Is there a complete gap above band 2 of a face-centred cubic lattice with space group Fd3̄m?

An atom in the infinite continuum has H = −∇² + V with

V = 4 [cos(3x + y + z) + cos(3x + y − z) + cos(3x − y + z) − cos(3x − y − z) + cyclic].

Lengths are in units of a/2π and energies of (2πħ/a)²/2m, for a cube of side a. Reciprocal vectors G = (h, j, l) have integer entries that are all even or all odd, and |G|² = h² + j² + l². Bound Δ = min E₃(k) − max E₂(k), over the whole Brillouin zone of the primitive cell. “+ cyclic” adds the two images, under x → y → z → x, of all the terms before it in its sum.

Bounds are rounded outwards (lower ones down, upper ones up), and squared distances are rounded up. Percentages and bounds on Δ come from the printed numbers, unless marked “before rounding” or “by slope”.

Term by term V ≥ −(4×12) = −48, and subdividing the cell proves V ≥ v = −34. Treated as separate oscillators (uncertified), the wells give Δ ≈ 5.3.

well at (in units of π) | per primitive cell | V | curvatures κ | quanta √(2κ) | lowest level
(1/4, 1/4, 1/4) | 2 | −33.9 | 124, 124, 124 | 15.7, 15.7, 15.7 | −10.4
(0, 0, 1) | 4 | −24.0 | 48.0, 48.0, 168 | 9.80, 9.80, 18.3 | −5.1

Symmetry and time reversal leave 1/48 of the zone, a polyhedron with corners Γ = (0, 0, 0), L = (1/2, 1/2, 1/2), X = (1, 0, 0), U = (1, 1/4, 1/4), K = (3/4, 3/4, 0) and W = (1, 1/2, 0), where |k|² ≤ 5/4. Plane waves up to a cutoff give upper bounds. On the rest H(k) ≥ d(G) = (|G| − |k|max)² − 34. If every d exceeds −6.9, subtracting Σ V|G⟩⟨G|V/(d + 6.9) over them (Schur) gives a lower matrix, whose levels below −6.9 are lower bounds at every k. Where a coarse search puts the edges, the two matrices give:

G² up to | waves | least d | E₂ at W | E₃ at Γ
8 | 27 | (√11 − 1.12)² − 34 ≈ −29.2 | ≤ −2.91, no lower bound | ≤ −2.50, no lower bound
16 | 65 | (√19 − 1.12)² − 34 ≈ −23.5 | ≤ −7.04, no lower bound | ≤ −6.04, no lower bound
27 | 169 | (√32 − 1.12)² − 34 ≈ −13.4 | ≤ −11.17, no lower bound | ≤ −6.63, no lower bound
40 | 283 | (√43 − 1.12)² − 34 ≈ −4.4 | [−22.51, −12.02] | [−12.91, −7.16]
56 | 459 | (√59 − 1.12)² − 34 ≈ 9.0 | [−12.91, −12.48] | [−7.397, −7.319]

With 459 waves, the symmetry points and corners show that Δ ≤ −7.31 + 12.84 = 5.53:

k | levels for V = 0 | lower bands, roughly | E₂ | E₃
Γ | 0, 3 (×8) | −12.5 | [−12.84, −12.53] | [−7.40, −7.31]
L | 3/4 (×2), 11/4 (×6) | −12.5 | [−12.88, −12.50] | [−7.37, −7.24]
X | 1 (×2), 2 (×4) | −12.5 | [−12.90, −12.49] | [−7.34, −7.17]
W | 5/4 (×4) | −12.5 | [−12.91, −12.48] | [−7.35, −7.17]
U | 9/8 (×3) | −12.5 | [−12.90, −12.49] | [−7.35, −7.18]

In between, use that H(k) − |k|² is affine in k. Cut the domain into eight cells and freeze the two lowest states of each centre. Their top Ritz value is at least E₂ and convex in k, so the corners prove E₂ ≤ −12.19:

corners (worst 6 cells) | top Ritz value there
Γ, L, K, (1/2, 1/4, 0) | −12.19, −12.35, −12.24, −12.48
Γ, X, (1/2, 1/8, 1/8), (1/2, 1/4, 0) | −12.28, −12.24, −12.51, −12.49
Γ, L, (1/2, 1/8, 1/8), (1/2, 1/4, 0) | −12.32, −12.30, −12.50, −12.48
(1/2, 1/4, 0), L, K, W | −12.41, −12.33, −12.41, −12.38
(1/2, 1/4, 0), L, U, W | −12.41, −12.33, −12.41, −12.37
(1/2, 1/8, 1/8), L, U, (1/2, 1/4, 0) | −12.47, −12.36, −12.35, −12.46

For E₃, cut the domain afresh, and in each cell add to the lower matrix a large multiple of the projector on the centre's two lowest states. That has rank two, so the least eigenvalue μ is still at most E₃. For any point c, μ − |k − c|² is concave in k, so its least value at the corners bounds the whole cell. With rounded entries this gives E₃ ≥ −7.66:

corners (worst 6 cells) | μ there | c | squared distance to c | least difference
Γ, L, K, (1/2, 1/4, 0) | −7.40, −7.37, −7.33, −7.36 | (0.35, 0.35, 0.02) | 0.25, 0.28, 0.33, 0.04 | −7.66
Γ, X, (1/2, 1/8, 1/8), (1/2, 1/4, 0) | −7.40, −7.34, −7.37, −7.36 | (0.47, 0, 0) | 0.23, 0.29, 0.04, 0.07 | −7.63
Γ, L, (1/2, 1/8, 1/8), (1/2, 1/4, 0) | −7.40, −7.37, −7.37, −7.36 | (0.24, 0.24, 0.24) | 0.18, 0.21, 0.10, 0.13 | −7.58
(1/2, 1/4, 0), L, K, W | −7.36, −7.37, −7.33, −7.35 | (0.7, 0.46, 0.22) | 0.14, 0.12, 0.14, 0.14 | −7.50
(1/2, 1/4, 0), L, U, W | −7.36, −7.37, −7.35, −7.35 | (0.7, 0.46, 0.22) | 0.14, 0.12, 0.14, 0.14 | −7.50
(1/2, 1/8, 1/8), L, U, (1/2, 1/4, 0) | −7.37, −7.37, −7.35, −7.36 | (0.67, 0.35, 0.27) | 0.11, 0.11, 0.12, 0.12 | −7.48

Conversely, E₂ ≥ −12.84 at Γ and E₃ ≤ −7.319 there too, so Δ ≤ 5.521. The slack is the distance to that, as a share of its size. Now bisect the worst cell repeatedly, each half keeping its parent's bound if that is better. Here the corner values and distances aren't rounded. For comparison, the last column uses only that √(E + 34) has slope at most 1 in k, with at least as many cells.

cells | max E₂ ≤ | min E₃ ≥ | Δ ≥ | slack | time | Δ ≥, by slope
3 + 3 | −11.95 | −7.69 | 4.26 | 23% | 0.5 s | −10.02
8 + 8 | −12.19 | −7.65 | 4.54 | 18% | 1.6 s | −6.39
40 + 40 | −12.40 | −7.44 | 4.96 | 10% | 9.0 s | −0.88

So 4.96 ≤ Δ ≤ 5.521, and the gap is complete. Before rounding, the cutoff's uncertainty in the two levels behind the upper bound makes up 70% of this interval. The cells that could still hold the edges are too spread out to locate them.

The same proof at other depths gives:

V scaled by | max E₂ | min E₃ | Δ
0.25 | [1.03, 1.05] | [0.49, 0.52] | [−0.56, −0.51]
0.5 | [−2.77, −2.60] | [−1.43, −1.36] | [1.17, 1.41]
0.75 | [−7.42, −7.28] | [−4.14, −4.11] | [3.14, 3.31]
1 | [−12.84, −12.40] | [−7.44, −7.319] | [4.96, 5.521]

The gap opens between 0.25 and 0.5 times this depth.